An expectation value from energy bounds for a linear rotor in an axial field

(a) A linear rotor has H = L² + V with V = 2 cos²θ, in units of its rotational constant. E₀ is its lowest energy with L_z = 1. Enclose ⟨cos²θ⟩₀, the average in the eigenstate of energy E₀.
(b) As in (a), with V = 4 cos²θ.
(c) As in (a), with V = 6 cos²θ.

Bounds are rounded outwards (lower ones down, upper ones up). Gaps and percentages come from the rounded numbers as printed.

(a) Writing ψ = f(θ) sin θ e^(iϕ) turns H into −∇² + V on f, where ∇²f = f″ + 3f′ cot θ, with weight sin³θ, and V gains the constant 2. With c = cos θ ∈ [−1, 1] and the constant 2 included, V = 2c² + 2.

If H + λO ≥ e, then E₀ + λ⟨O⟩₀ ≥ e. With an upper bound on E₀, each sign of λ bounds ⟨O⟩₀ from one side. Here O = c². Take f = 1 − c²/6, so that f′ = (c/3) sin θ. Averaging over the normalized measure, ⟨cⁿ⁺²⟩/⟨cⁿ⟩ = (n + 1)/(n + 5) and odd moments vanish, so ⟨c²⟩ = 1/5, ⟨c⁴⟩ = 3/35 and ⟨c⁶⟩ = 1/21. Then
  norm = ⟨c⁴/36 − c²/3 + 1⟩ = 1/420 − 1/15 + 1 = 131/140
  kinetic = ⟨−c⁴/9 + c²/9⟩ = −1/105 + 1/45 = 4/315
  potential = ⟨c⁶/18 − 11c⁴/18 + 4c²/3 + 2⟩ = 1/378 − 11/210 + 4/15 + 2 = 419/189
and E₀ ≤ (4/315 + 419/189)/(131/140) = 8428/3537 < 2.3829. That decimal is used below.

For real W(θ), integrating ‖f′ + Wf‖² by parts gives H = A†A + U, with A = d/dθ + W and U = V + div W − W², where div W = W′ + 3W cot θ. As A†A ≥ 0, H ≥ inf U, and a number lies under U if the difference can be written with no negative term.

With λ = 2/3, V becomes 8c²/3 + 2. For W = −(c/2) sin θ,
  div W = 1/2 − 5c²/2 and W² = c²/4 − c⁴/4
  U = c⁴/4 − c²/12 + 5/2
  U − 359/144 = c⁴/4 − c²/12 + 1/144 = (1/4)(c² − 1/6)² ≥ 0
so H + (2/3)O ≥ 359/144 > 2.493. Hence ⟨O⟩₀ ≥ (359/144 − 2.3829)/(2/3) = 4957/30000 > 0.165.

With λ = −4, V becomes 2 − 2c². For W = (21c/50 − c³/40) sin θ,
  div W = −7c⁴/40 + 87c²/40 − 21/50 and W² = −c⁸/1600 + 173c⁶/8000 − 987c⁴/5000 + 441c²/2500
  U = c⁸/1600 − 173c⁶/8000 + 14c⁴/625 − 7c²/5000 + 79/50
  U − 3159/2000 = (49/50000)(c² − 5/7)² + c⁴(1 − c²)(21/1000 − c²/1600) + 21c⁴/50000 ≥ 0
so H − 4O ≥ 3159/2000 > 1.579. Hence ⟨O⟩₀ ≤ (3159/2000 − 2.3829)/(−4) = 4017/20000 < 0.201.

So 0.165 ≤ ⟨cos²θ⟩₀ ≤ 0.201, a gap of 18% of the observable's standard deviation (0.203). Numerically (uncertified) ⟨cos²θ⟩₀ ≈ 0.1831. On the same scale the lower bound misses it by 8.9%, and the upper by 8.8%.

(b) With c = cos θ ∈ [−1, 1] and the constant 2 included, V = 4c² + 2.

Take f = 1 − 2c²/5 + c⁴/20, so that f′ = (4c/5 − c³/5) sin θ. Averaging over the normalized measure, ⟨cⁿ⁺²⟩/⟨cⁿ⟩ = (n + 1)/(n + 5) and odd moments vanish, so ⟨c²⟩ = 1/5, ⟨c⁴⟩ = 3/35, ⟨c⁶⟩ = 1/21, ⟨c⁸⟩ = 1/33 and ⟨c¹⁰⟩ = 3/143. Then
  norm = ⟨c⁸/400 − c⁶/25 + 13c⁴/50 − 4c²/5 + 1⟩ = 1/13200 − 1/525 + 39/1750 − 4/25 + 1 = 397531/462000
  kinetic = ⟨−c⁸/25 + 9c⁶/25 − 24c⁴/25 + 16c²/25⟩ = −1/825 + 3/175 − 72/875 + 16/125 = 356/5775
  potential = ⟨c¹⁰/100 − 31c⁸/200 + 24c⁶/25 − 67c⁴/25 + 12c²/5 + 2⟩ = 3/14300 − 31/6600 + 8/175 − 201/875 + 12/25 + 2 = 89369/39000
and E₀ ≤ (356/5775 + 89369/39000)/(397531/462000) < 2.7348. That decimal is used below.

With λ = 1, V becomes 5c² + 2. For W = −(7c/8) sin θ,
  div W = 7/8 − 35c²/8 and W² = 49c²/64 − 49c⁴/64
  U = 49c⁴/64 − 9c²/64 + 23/8
  U − 3671/1280 = 49c⁴/64 − 9c²/64 + 9/1280 = (45/64)(c² − 1/10)² + c⁴/16 ≥ 0
so H + O ≥ 3671/1280 > 2.867. Hence ⟨O⟩₀ ≥ (3671/1280 − 2.7348) > 0.133.

With λ = −1, V becomes 3c² + 2. For W = −(11c/20) sin θ,
  div W = 11/20 − 11c²/4 and W² = 121c²/400 − 121c⁴/400
  U = 121c⁴/400 − 21c²/400 + 51/20
  U − 1019/400 = 121c⁴/400 − 21c²/400 + 1/400 = (441/1600)(c² − 2/21)² + 43c⁴/1600 ≥ 0
so H − O ≥ 1019/400 > 2.547. Hence ⟨O⟩₀ ≤ (1019/400 − 2.7348)/(−1) = 1873/10000 < 0.188.

So 0.133 ≤ ⟨cos²θ⟩₀ ≤ 0.188, a gap of 29% of the observable's standard deviation (0.192). Numerically (uncertified) ⟨cos²θ⟩₀ ≈ 0.1687. On the same scale the lower bound misses it by 19%, and the upper by 10%.

(c) With c = cos θ ∈ [−1, 1] and the constant 2 included, V = 6c² + 2.

Take f = 1 − c²/2 + c⁴/10, so that f′ = (c − 2c³/5) sin θ. Averaging over the normalized measure, ⟨cⁿ⁺²⟩/⟨cⁿ⟩ = (n + 1)/(n + 5) and odd moments vanish, so ⟨c²⟩ = 1/5, ⟨c⁴⟩ = 3/35, ⟨c⁶⟩ = 1/21, ⟨c⁸⟩ = 1/33 and ⟨c¹⁰⟩ = 3/143. Then
  norm = ⟨c⁸/100 − c⁶/10 + 9c⁴/20 − c² + 1⟩ = 1/3300 − 1/210 + 27/700 − 1/5 + 1 = 4817/5775
  kinetic = ⟨−4c⁸/25 + 24c⁶/25 − 9c⁴/5 + c²⟩ = −4/825 + 8/175 − 27/175 + 1/5 = 20/231
  potential = ⟨3c¹⁰/50 − 29c⁸/50 + 5c⁶/2 − 51c⁴/10 + 4c² + 2⟩ = 9/7150 − 29/1650 + 5/42 − 153/350 + 4/5 + 2 = 185104/75075
and E₀ ≤ (20/231 + 185104/75075)/(4817/5775) < 3.0598. That decimal is used below.

With λ = 1, V becomes 7c² + 2. For W = −(6c/5) sin θ,
  div W = 6/5 − 6c² and W² = 36c²/25 − 36c⁴/25
  U = 36c⁴/25 − 11c²/25 + 16/5
  U − 79/25 = 36c⁴/25 − 11c²/25 + 1/25 = (36/25)(c² − 1/6)² + c²/25 ≥ 0
so H + O ≥ 79/25 = 3.16. Hence ⟨O⟩₀ ≥ (79/25 − 3.0598) = 501/5000 > 0.100.

With λ = −1, V becomes 5c² + 2. For W = −(7c/8) sin θ,
  div W = 7/8 − 35c²/8 and W² = 49c²/64 − 49c⁴/64
  U = 49c⁴/64 − 9c²/64 + 23/8
  U − 3671/1280 = 49c⁴/64 − 9c²/64 + 9/1280 = (45/64)(c² − 1/10)² + c⁴/16 ≥ 0
so H − O ≥ 3671/1280 > 2.867. Hence ⟨O⟩₀ ≤ (3671/1280 − 3.0598)/(−1) < 0.192.

So 0.100 ≤ ⟨cos²θ⟩₀ ≤ 0.192, a gap of 50% of the observable's standard deviation (0.183). Numerically (uncertified) ⟨cos²θ⟩₀ ≈ 0.1565. On the same scale the lower bound misses it by 31%, and the upper by 19%.